Sums of squares for a spin-½ chain with XXZ, ZXZ and X terms

Each site n ∈ ℤ has a spin ½, with Pauli matrices Xₙ, Yₙ, Zₙ, and

H = Σₙ [−XₙXₙ₊₁Zₙ₊₂ − ZₙXₙ₊₁Zₙ₊₂ − Xₙ].

Bound the ground-state energy per site, e, by writing H as a constant plus squares.

Bounds are rounded outwards (lower ones down, upper ones up), but values after ≈ are rounded to the nearest. Gaps come from the printed numbers.

Term by term, e ≥ −3. Anticommuting terms do better: (−X₁X₂Z₃ − Z₁X₂Z₃ − X₃)² = 3, so e ≥ −√3 ≥ −1.733.

A square A†A has a nonnegative mean, and a Pauli string's lies in [−1, 1]. Write ≃ for equality once summed over translates.
A = 9 − 5X₃ − X₁Z₃ − 3X₁X₂Z₃ − 5Z₁X₂Z₃ − 2X₂X₃Z₄ has A†A = 145 + 6X₂ − 90X₃ − 18X₁Z₃ + 20X₂Z₄ − 54X₁X₂Z₃ − 90Z₁X₂Z₃ − 36X₂X₃Z₄ ≃ 145 − 84X₁ + 2X₁Z₃ − 90X₁X₂Z₃ − 90Z₁X₂Z₃.
The summand of H is then ≃ (1/90) A†A − 29/18 − (1/15) X₁ − (1/45) X₁Z₃, so e ≥ −29/18 − 1/15 − 1/45 = −17/10 ≈ −1.7000.

A better choice:
B = 4 − 4X₃ − 3X₁Z₃ − 3iX₁X₂Y₃ + 2X₁X₂Z₃ − 2Z₁X₂Z₃ has B†B = 58 − 12X₂ − 44X₃ + 18X₂X₃ − 24X₁Z₃ − 8X₁X₂Z₃ − 16Z₁X₂Z₃ ≃ 58 − 56X₁ + 18X₁X₂ − 24X₁Z₃ − 8X₁X₂Z₃ − 16Z₁X₂Z₃.
C = 12 − 7X₃ + X₂Z₃ − X₃Z₄ − X₁Z₃ − 5X₁X₂Z₃ − 7Z₁X₂Z₃ − 2X₂X₃Z₄ has C†C = 274 − 10X₁ − 14Z₁ + 14X₂ − 168X₃ + 14Z₄ − 2X₁X₂ + 24X₂Z₃ − 24X₃Z₄ − 24X₁Z₃ + 28X₂Z₄ − 120X₁X₂Z₃ − 168Z₁X₂Z₃ − 48X₂X₃Z₄ ≃ 274 − 164X₁ − 2X₁X₂ + 4X₁Z₃ − 168X₁X₂Z₃ − 168Z₁X₂Z₃.
The summand of H is then ≃ 0.0006 B†B + 0.0059 C†C − 1.6514 + 0.0012 X₁ + 0.001 X₁X₂ − 0.0092 X₁Z₃ − 0.004 X₁X₂Z₃ + 0.0008 Z₁X₂Z₃, so e ≥ −1.6676, after subtracting the sizes of the leftover strings.

Matrix-product states of bond dimension χ give e ≤ −1.5807 (χ = 2), −1.5844 (χ = 4) and −1.5846 (χ = 8 to 32). From its unrounded means, the best has ⟨B†B⟩ = 7.43 and ⟨C†C⟩ = 11.055. With their weights these contribute 0.0045 + 0.0652 = 0.0697 to its excess of about 0.0830 over −1.6676, and the leftover strings the rest. The best product state found has −1.4736, which puts the correlation energy at about 0.1110. Gaps to −1.5846 below are fractions of that.

A semidefinite program finds the best squares built from all strings, of limited length, in a window of sites, with leftover terms of H bounded by their size:

most factors | most sites spanned | window | strings | e ≥ | gap | time
1 | 1 | 4 | 13 | −3 | 13× | 0.01 s
1 | 1 | 12 | 37 | −3 | 13× | 0.02 s
2 | 2 | 4 | 40 | −1.618 | 30% | 0.03 s
2 | 2 | 10 | 112 | −1.601 | 15% | 0.3 s
2 | 3 | 6 | 100 | −1.5903 | 5.1% | 0.2 s
3 | 3 | 4 | 112 | −1.602 | 16% | 0.2 s
3 | 3 | 6 | 208 | −1.5864 | 1.6% | 4 s
2 | 3 | 10 | 184 | −1.5885 | 3.5% | 4 s

So −1.5864 ≤ e ≤ −1.5846. The lower bound comes from the row (3, 3, 6), by a separate certificate that is not printed. The row (2, 3, 6) falls from −1.5903 to −1.5941 when the squares may not use XₙZₙ₊₁ anywhere, −1.5936 without Xₙ, −1.5932 without Zₙ, −1.5927 without ZₙZₙ₊₂, −1.5927 without YₙZₙ₊₁, −1.5919 without ZₙYₙ₊₁, −1.5916 without XₙYₙ₊₁ and −1.5912 without ZₙZₙ₊₁. Other strings, which it uses no more than these, were not tested.

uncertified mean | best row's optimum | trial state
XₙXₙ₊₁Zₙ₊₂ | 0.373 | 0.376
ZₙXₙ₊₁Zₙ₊₂ | 0.483 | 0.476
Xₙ | 0.731 | 0.732
XₙXₙ₊₁ | 0.524 | 0.528
XₙZₙ₊₂ | 0.343 | 0.352